Zero-point energy of ¹²¹Sb¹⁶O from local energies

The ²Π state of ¹²¹Sb¹⁶O, not rotating and with electron spin ignored, is modelled in cm⁻¹ on the whole line by

H = −3.867 d²/dx² + V, V = 47330y² + 1700y³ + 3900y⁴, y = 1 − e⁻ˣ < 1.

Here x = 1.8(r − 1.82) for a bond length r in Å, and the reduced mass 14.126 u gives the kinetic coefficient K = 3.867. V was fitted to B3LYP/def2-TZVPP energies from 1.63 to 2.11 Å (rms error 3 cm⁻¹ about its unrounded minimum) and made to keep a single well outside that range; the rounded numbers define H.

Enclose the lowest eigenvalue E₀, and test the spectroscopic formulas for ¹²¹Sb¹⁶O against it. All claims are about this model, not about experiment.

Bounds, including any figure marked "at least", are rounded outwards (lower ones down, upper ones up). Slacks and percentages come from the printed numbers.

Expanding, V = 47330(x² − 0.9641x³ + 0.6119x⁴ + …). Perturbation theory then gives levels Y₀₀ + ωₑ(v + ½) − ωₑxₑ(v + ½)², with ωₑ = 2√(3.867·47330) = 855.628681, ωₑxₑ = 3.190049 and Dunham's constant Y₀₀ = 0.101037.

A Morse curve D(y − η)² has levels (2v + 1)√(KD)(1 − η) − K(v + ½)². With D = 47187 and η = −0.0001, V minus that curve is about −0.0004719 − 9.437y + 143y² + 1700y³ + 3900y⁴, which is at least −0.121 (lowest at y = 0.023). So

E₀ ≥ √(3.867·47187)·1.0001 − 3.867/4 − 0.121 ≥ 426.12.

For A = d/dx + W(y), H = K A†A + U with U = V − KW² + K(1 − y)dW/dy, so E₀ ≥ min U. A linear W repeats the Morse comparison. A term wy² in W would cancel the 1700y³ at w ≈ 1.99, and keeps U bounded below for |w| < √(3900/3.867) = 31.8. Take

W = −0.48207 + 110.66y + 1.98y²,
U ≈ 427.024 − 0.03197y − 31.8y² + 5.428y³ + 3885y⁴.

U has minima 426.959 at y = −0.064 and 426.958 at y = 0.064, so E₀ ≥ 426.95. That removes 83% of the Morse bound's slack. It is still 0.17 under the best upper bound below, 427.1170021. In an uncertified grid solution the discarded K⟨A†A⟩ accounts for 0.00017 cm⁻¹, and the rest is the mean of U above the bound.

From above, take φ = exp(−110.23x − 110.7e⁻ˣ). Integrating by parts, 221.4⟨yⁿ⁺¹⟩ = (0.94 − n)⟨yⁿ⟩ + n⟨yⁿ⁻¹⟩, so ⟨y⟩ = 0.004246, ⟨y²⟩ = 0.00451556124, ⟨y³⟩ = 1.6734×10⁻⁵ and ⟨y⁴⟩ = 6.10308×10⁻⁵. The kinetic energy is 3.867·110.23/2, and

E₀ ≤ ⟨H⟩ ≈ 213.129705 + 213.721513 + 0.028448 + 0.238020, at most 427.11769.

The local energy Hφ/φ ≈ 427.223 − 25.68y − 58.11y² + 1700y³ + 3900y⁴ has variance σ² = 1.5640. Also V ≥ 47200(y + 0.0002)² − 1, which puts E₁ above 1272. Temple's inequality, E₀ ≥ ⟨H⟩ − σ²/(E₁ − ⟨H⟩), then lowers ⟨H⟩ by 1.5640/(1272 − 427.11769) ≈ 0.001851, to E₀ ≥ 427.11583.

Now multiply φ by a polynomial F(y). Any positive ψ gives Barta's bound E₀ ≥ min Hψ/ψ, which is the factorization with W = −ψ′/ψ; a linear program chooses F for it. Temple's bound uses the F of lowest energy (Ritz's). Each slack is the distance below 427.1170021, relative to the anharmonic shift |E₀ − ωₑ/2| = 0.697.

degree ≤ | Barta | slack | Temple | slack | Ritz (upper) | time
0 | 414.51 | 1810% | 427.11583 | 0.17% | 427.11769 | 100 ms
2 | 426.29 | 119% | 427.1158 | 0.17% | 427.11762 | 500 ms
4 | 426.89 | 33% | 427.1169962 | 0.00085% | 427.1170036 | 500 ms
6 | 427.1077 | 1.3% | 427.1170020 | 1.4×10⁻⁵% | 427.1170021 | 700 ms
8 | 427.11681 | 0.028% | 427.1170020 | 1.4×10⁻⁵% | 427.1170021 | 2.5 s

Barta's certificate for degree ≤ 6 is F = 1 + 0.012463y + 0.01517y² − 0.64y³ − 1.636y⁴ − 1.05y⁵ + 2.3y⁶. Its local energy dips to 427.10819 at y = −0.133, 427.10775 at y = −0.013, 427.10775 at y = 0.102 and 5943 at y = 1.000, while φ has an rms width of 0.067 in y. Sturm's theorem shows that neither F nor (H − 427.1077)(Fφ)/φ has a root with y ≤ 1.

Barta's bound passes Temple's for φ alone at degree 8. For ¹²¹Sb¹⁶O the best enclosure is 427.1170020 ≤ E₀ ≤ 427.1170021 cm⁻¹. Hence ωₑ/2 = 427.814 is too high by at least 0.69, ωₑ/2 − ωₑxₑ/4 = 427.017 is too low by at least 0.10 and ωₑ/2 − ωₑxₑ/4 + Y₀₀ = 427.117865 is too high by at least 0.00086.

Gaps and ratios use the printed bounds unless stated. Intermediate decimals and uncertified values are each rounded from full precision, but the tested formulas use the printed constants. The final lower bound is the table's at degree 6, and the worked certificates are lower rungs.